Free energy of the spin-½ transverse-field Ising ferromagnet on the stacked honeycomb lattice with two types of bond at T = 2

The infinite stacked honeycomb lattice has sites A and B in each cell (x,y,z). With a bare letter meaning cell 0, the bonds of type 1 are the translates of A–B, A–B(−1,0,0) and A–B(0,−1,0); those of type 2 are the translates of A–A(0,0,1) and B–B(0,0,1). Each site has Pauli matrices X, Y, Z, and H is the sum of −XᵢXⱼ over bonds of type 1, −(1/4) XᵢXⱼ over bonds of type 2 and −4 Zᵢ over sites. Bound f = −T ln tr e^(−H/T) per site.

Bounds are rounded outwards (lower ones down, upper ones up). Gaps and their scale Δ come from the printed numbers, and Δ is rounded up.

Cover the lattice with copies of a tile of N sites. The product of their Gibbs states gives Nf ≤ −T ln tr e^(−H_tile/T) + ⟨cut bonds⟩ (Gibbs–Bogoliubov).

The tile 1 = A, 2 = B has these levels.
even number of ↓: on ↑↑, ↓↓, [−8, −1; −1, 8] gives −√65, √65
odd number of ↓: on ↑↓, ↓↑, [0, −1; −1, 0] gives −1, 1
The trace is e^(4.031129) + e^(1/2) + e^(−1/2) + e^(−4.03) ≈ 58.597, and the cut bonds average zero, so f ≤ −4.0706.

The tile 1 = A, 2 = B, 3 = A(0,1,0), 4 = B(0,1,0), repeated by (1,0,0), (0,2,0) and (0,0,1), has these levels.
even number of ↓: the characteristic polynomial has the factor E⁶ − 267E⁴ + 1299E² − 9, and the levels are −16.188, −2.225, −1, −0.083, 0.083, 1, 2.225, 16.188
odd number of ↓: −9.748, −8.665, −7.440, −6.523, 6.523, 7.440, 8.665, 9.748
With them unrounded, the trace is e^(8.094) + e^(4.87) + e^(4.33) + e^(3.72) + e^(3.26) + … ≈ 3556.4, so f ≤ −4.0882.

These are the bounds from the tiles found to keep the most squared coupling, with times that leave out that search.
N | bonds kept | f ≤ | time
2 | 1 of 5 | −4.0706 | <0.01 s
4 | 3 of 10 | −4.0882 | <0.01 s
6 | 6 of 15 | −4.1058 | 0.01 s
10 | 11 of 25 | −4.1130 | 0.3 s

Now order the sites by z, then y, then x, then letter. Give each a shield, a few earlier sites, and let h be its bonds to earlier sites plus its field. By strong subadditivity, f is at least the mean over sites of ⟨h⟩ − T[S(site and shield) − S(shield)]. Each term alone is at least −T ln λmax(R), where R is e^(−h/T) traced over the site.
A has the earlier neighbours B(−1,0,0), B(0,−1,0), A(0,0,−1), and R has eigenvalues 7.553 (×4), 8.986 (×2), 10.02 (×2). Its shield then grows by B(0,0,−1), B(1,−1,0).
B has the earlier neighbours A, B(0,0,−1), and R has eigenvalues 7.782 (×2), 8.252 (×2). Its shield then grows by B(1,−1,0), A(0,1,−1), A(1,0,−1).
So −ln(10.02 × 8.252) gives f ≥ −4.42. The Markov entropy decomposition instead minimizes that mean over density matrices that agree wherever their images under H's symmetries overlap, with shields grown to k sites. Its gap to the best tiling's f ≤ −4.1130 is given relative to Δ = 2.77, the most that the best lower bound lets f lie below −T ln 2.
k | unknown averages | f ≥ | gap/Δ | time
2 | 45 | −4.1851 | 2.6% | 0.2 s
3 | 93 | −4.1686 | 2.0% | 0.3 s
4 | 339 | −4.1610 | 1.7% | 2 s
5 | 1638 | −4.1557 | 1.5% | 26 s

These are some uncertified averages in the density matrices that attain those bounds, with a dash where none of them holds the sites.
average | k = 2 | k = 3 | k = 5
⟨XX⟩ on A, B | 0.203 | 0.182 | 0.165
⟨XX⟩ on A, A(0,0,1) | 0.129 | 0.117 | 0.065
⟨Z⟩ on A | 0.904 | 0.915 | 0.925
⟨XX⟩ on B(−1,0,0), B(0,−1,0) | 0.257 | 0.112 | 0.058
⟨XX⟩ on B(−1,0,0), A(0,0,−1) | 0.222 | 0.180 | 0.052
⟨XX⟩ on A, B(1,−1,0) | – | 0.216 | 0.055
⟨XX⟩ on B(0,0,−1), B(1,−1,0) | – | 0.227 | 0.081

For comparison, the high-temperature series −T ln 2 − (281/32)T⁻¹ + (30411/1024)T⁻³ is no bound. It is set beside the bounds on f here.
T | k = 3 ≥ | tiles ≤ | series
8 | −6.612 | −6.564 | −6.585
4 | −4.652 | −4.588 | −4.504
2 | −4.169 | −4.113 | −2.065
1 | −4.133 | −4.069 | 20.224
1/2 | −4.150 | −4.069 | 219.677